Choosing moments to bound the energy of 1,8-naphthoquinodimethane in the Pariser–Parr–Pople model

The molecule is C₁₂H₁₀, with the SMILES [CH2]c1cccc2cccc([CH2])c12. Its 12 carbons, numbered in that order, have one π orbital each, and the 13 bonds are 1–2–…–11, 2–12, 6–12 and 10–12. The Hamiltonian is H = −t Σ hᵢⱼ + U Σ nᵢ↑nᵢ↓ + Σ Vᵢⱼ(nᵢ − 1)(nⱼ − 1), where hᵢⱼ = Σσ (c†ᵢσ cⱼσ + h.c.) hops along a bond. Here t = 2.4 eV and U = 11.26 eV. The geometry is idealized as flat, with bonds of 1.4 Å, regular rings and radial bonds from the rings. The last sum has each pair of atoms once. At r Å apart, Vᵢⱼ is Ohno's form U/√(1 + (Ur/14.4)²) rounded to 0.01 eV, which at the shortest distances gives 7.59 eV at 1.40 Å, 5.25 eV at 2.425 Å and 4.68 eV at 2.80 Å.

E₀ is the lowest energy of this finite lattice model with 12 π electrons. Which of 10 families of constraints raise a lower bound on it most?

Bounds are rounded outwards (lower ones down, upper ones up), and in the table of candidates, shares between 1.5% and 2% are rounded down. Unless stated otherwise, gaps and percentages come from the printed numbers.

The Hückel levels are ±5.746, ±4.157, ±3.614, ±2.400 (twice) and 0 (twice) eV, so 12 free electrons leave an open shell, with two in the two orbitals at 0 eV, at a total of −36.63 eV. With the interaction, the best determinant found, with Sᶻ = 1, gives E₀ ≤ −25.274 eV, and a Lanczos vector of spin 1 over 853,776 determinants gives E₀ ≤ −26.587 eV. Their difference, 1.313 eV, serves as the correlation energy.

A ground state makes the matrix ⟨A†B⟩ positive semidefinite for A, B in any list of operators, and has ⟨A†(Σnᵢ − 12)⟩ = 0, so the least ⟨H⟩ under these conditions is a lower bound. The first list has 1, cᵢσ, nᵢ, nᵢ↑nᵢ↓, cᵢ↑cᵢ↓, the spins Sᵢ and their adjoints. Averaging over spin rotations, particle–hole conjugation and the symmetry (1↔11, 2↔10, 3↔9, 4↔8, 5↔7) leaves 169 unknown moments, and the bound is −36.635 eV, which up to rounding is no better than dropping the interaction. No state has the optimal moments found. They make atom 2 empty, single and double with probabilities p₀ = 0.000, p₁ = 1.000 and p₂ = 0.000, for which Cauchy–Schwarz limits √(⟨h₁₂⟩² + ⟨h₂₃⟩² + ⟨h₂,₁₂⟩²) to √(8p₁)(√p₀ + √p₂) = 0.00, yet they have √(1.329² + 1.047² + 0.939²) = 1.93.

At atom 2 the equations of motion are
  [c₂↑, H] = −2.4c₁↑ − 2.4c₃↑ − 2.4c₁₂↑ + 11.26n₂↓c₂↑ + φc₂↑,
  [n₂↓c₂↑, H] = 11.26n₂↓c₂↑ + φn₂↓c₂↑ − 2.4(n₂↓c₁↑ − S⁻₂c₁↓ + c†₁↓c₂↑c₂↓) − 2.4(n₂↓c₃↑ − S⁻₂c₃↓ + c†₃↓c₂↑c₂↓) − 2.4(n₂↓c₁₂↑ − S⁻₂c₁₂↓ + c†₁₂↓c₂↑c₂↓),
where φ = 7.59(n₁ − 1) + 7.59(n₃ − 1) + 7.59(n₁₂ − 1) + 5.25(n₄ − 1) + … is the potential of the other atoms.
They suggest some of these 10 candidates, each taken together with adjoints, spin-rotated images and i ↔ j:
- Hubbard operators: nᵢ↓cᵢ↑ on the 12 atoms
- bond hops: c†ᵢσ cⱼσ′ on the 13 bonds
- spin-dressed electrons: Sᶻᵢcⱼ↑ + S⁻ᵢcⱼ↓ on the 13 bonds
- charge-dressed electrons: nᵢcⱼ↑ on the 13 bonds
- spin-3/2 operators: S⁺ᵢcⱼ↓ on the 13 bonds
- spin twists: Sᵢ×Sⱼ on the 13 bonds
- distant spin dressings: Sᶻᵢcₖ↑ + S⁻ᵢcₖ↓ on the 18 pairs i, k two bonds apart
- distant charge dressings: nᵢcₖ↑ on the 18 pairs i, k two bonds apart
- two-site density matrices: ρ ⪰ 0 on the 13 bonds
- three-site density matrices: ρ ⪰ 0 on the 18 connected triples

Each round tries every candidate left. The table gives the share of the remaining gap that it closes, and the best is kept. A row ends when its family is kept. We stop after six rounds. Figures for sets whose bounds aren't printed use unrounded values.

candidate | round 1 | round 2 | round 3 | round 4 | round 5 | round 6
Hubbard operators | 44% | 13% | 4% | 4% | 16%
bond hops | 72%
spin-dressed electrons | 0% | 27%
charge-dressed electrons | 34% | 11% | 12% | 12%
spin-3/2 operators | 0% | 0.4% | 0.1% | 0% | 0% | 0%
spin twists | 0% | 0% | 0.2% | 1% | 0.3% | 0.2%
distant spin dressings | 0% | 1.9% | 0.2% | 3% | 4% | 6%
distant charge dressings | 0% | 0.3% | 4% | 5% | 1% | 7%
two-site density matrices | 16% | 2% | 16% | 0% | 0% | 0%
three-site density matrices | 46% | 15% | 37%

round | added | moments | largest block | seconds for the kept set | E₀ ≥ | gap/correlation energy
1 | bond hops | 392 | 15 | 0.3 | −29.412 | 215%
2 | spin-dressed electrons | 524 | 21 | 0.4 | −28.644 | 157%
3 | three-site density matrices | 792 | 21 | 1.5 | −27.876 | 98%
4 | charge-dressed electrons | 1019 | 35 | 2.6 | −27.722 | 86%
5 | Hubbard operators | 1137 | 42 | 2.9 | −27.546 | 73%
6 | distant charge dressings | 1741 | 60 | 7.2 | −27.480 | 68%

The spin-dressed electrons work together with the bond hops: they raise the bound by under 0.001 eV in round 1, but by 0.768 eV in round 2. Once the bond hops are in, the gain from three-site density matrices falls from 4.575 eV to 0.415 eV. Leaving one family out of the final set multiplies its gap by 1.37 (bond hops), 1.64 (spin-dressed electrons), 1.22 (three-site density matrices), 1.32 (charge-dressed electrons), 1.26 (Hubbard operators) and 1.07 (distant charge dressings).

Here are some uncertified moments of the optima found, beside the symmetry-averaged trial state's. Some spin correlations are left out.

moment | round 1 | round 2 | round 6 | trial state
⟨n₁↑n₁↓⟩ | 0.103 | 0.112 | 0.106 | 0.105
⟨n₂↑n₂↓⟩ | 0.173 | 0.201 | 0.208 | 0.209
⟨n₃↑n₃↓⟩ | 0.160 | 0.177 | 0.172 | 0.182
⟨n₄↑n₄↓⟩ | 0.178 | 0.189 | 0.194 | 0.198
⟨n₅↑n₅↓⟩ | 0.160 | 0.178 | 0.174 | 0.183
⟨h₁₂⟩ | 1.302 | 1.234 | 1.189 | 1.175
⟨h₂₃⟩ | 1.049 | 1.063 | 1.042 | 1.061
⟨h₂,₁₂⟩ | 0.985 | 0.972 | 0.951 | 0.912
⟨h₃₄⟩ | 1.315 | 1.293 | 1.274 | 1.257
⟨h₄₅⟩ | 1.283 | 1.283 | 1.281 | 1.310
⟨S₁·S₂⟩ | – | −0.219 | −0.236 | −0.230
⟨S₂·S₃⟩ | – | −0.145 | −0.164 | −0.167
⟨S₂·S₁₂⟩ | – | −0.113 | −0.128 | −0.119
⟨S₃·S₄⟩ | – | −0.227 | −0.249 | −0.230

The mean occupations per one-electron orbital, each rounded on its own, are:

level | round 1 | round 2 | round 6 | trial state
−5.746 | 1.998 | 1.985 | 1.980 | 1.983
−4.157 | 1.992 | 1.976 | 1.965 | 1.965
−3.614 | 1.996 | 1.978 | 1.960 | 1.948
−2.400 | 1.991 | 1.971 | 1.924 | 1.915
0.000 | 1.000 | 1.000 | 1.000 | 1.000
2.400 | 0.009 | 0.029 | 0.076 | 0.085
3.614 | 0.004 | 0.021 | 0.040 | 0.052
4.157 | 0.008 | 0.024 | 0.035 | 0.035
5.746 | 0.003 | 0.015 | 0.020 | 0.017

With the multipliers checked in interval arithmetic, the families kept give −27.480 ≤ E₀ ≤ −26.587 eV. For the plain Hubbard model on the same graph, in units of t, here is the bracket with the first list and Hubbard operators, and the share of it that one more family closes.

model | Hubbard, U = 1t | Hubbard, U = 2t | Hubbard, U = 4t
E₀ ≤ | −12.643 | −10.424 | −7.176
E₀ ≥ | −12.991 | −11.143 | −8.462
bond hops | 0% | 0% | 0.1%
spin-dressed electrons | 61% | 60% | 53%
charge-dressed electrons | 13% | 18% | 20%
spin-3/2 operators | 0% | 0% | 0%
spin twists | 0% | 0% | 0%
distant spin dressings | 43% | 34% | 25%
distant charge dressings | 13% | 8% | 3%
two-site density matrices | 0% | 0% | 0%
three-site density matrices | 6% | 10% | 17%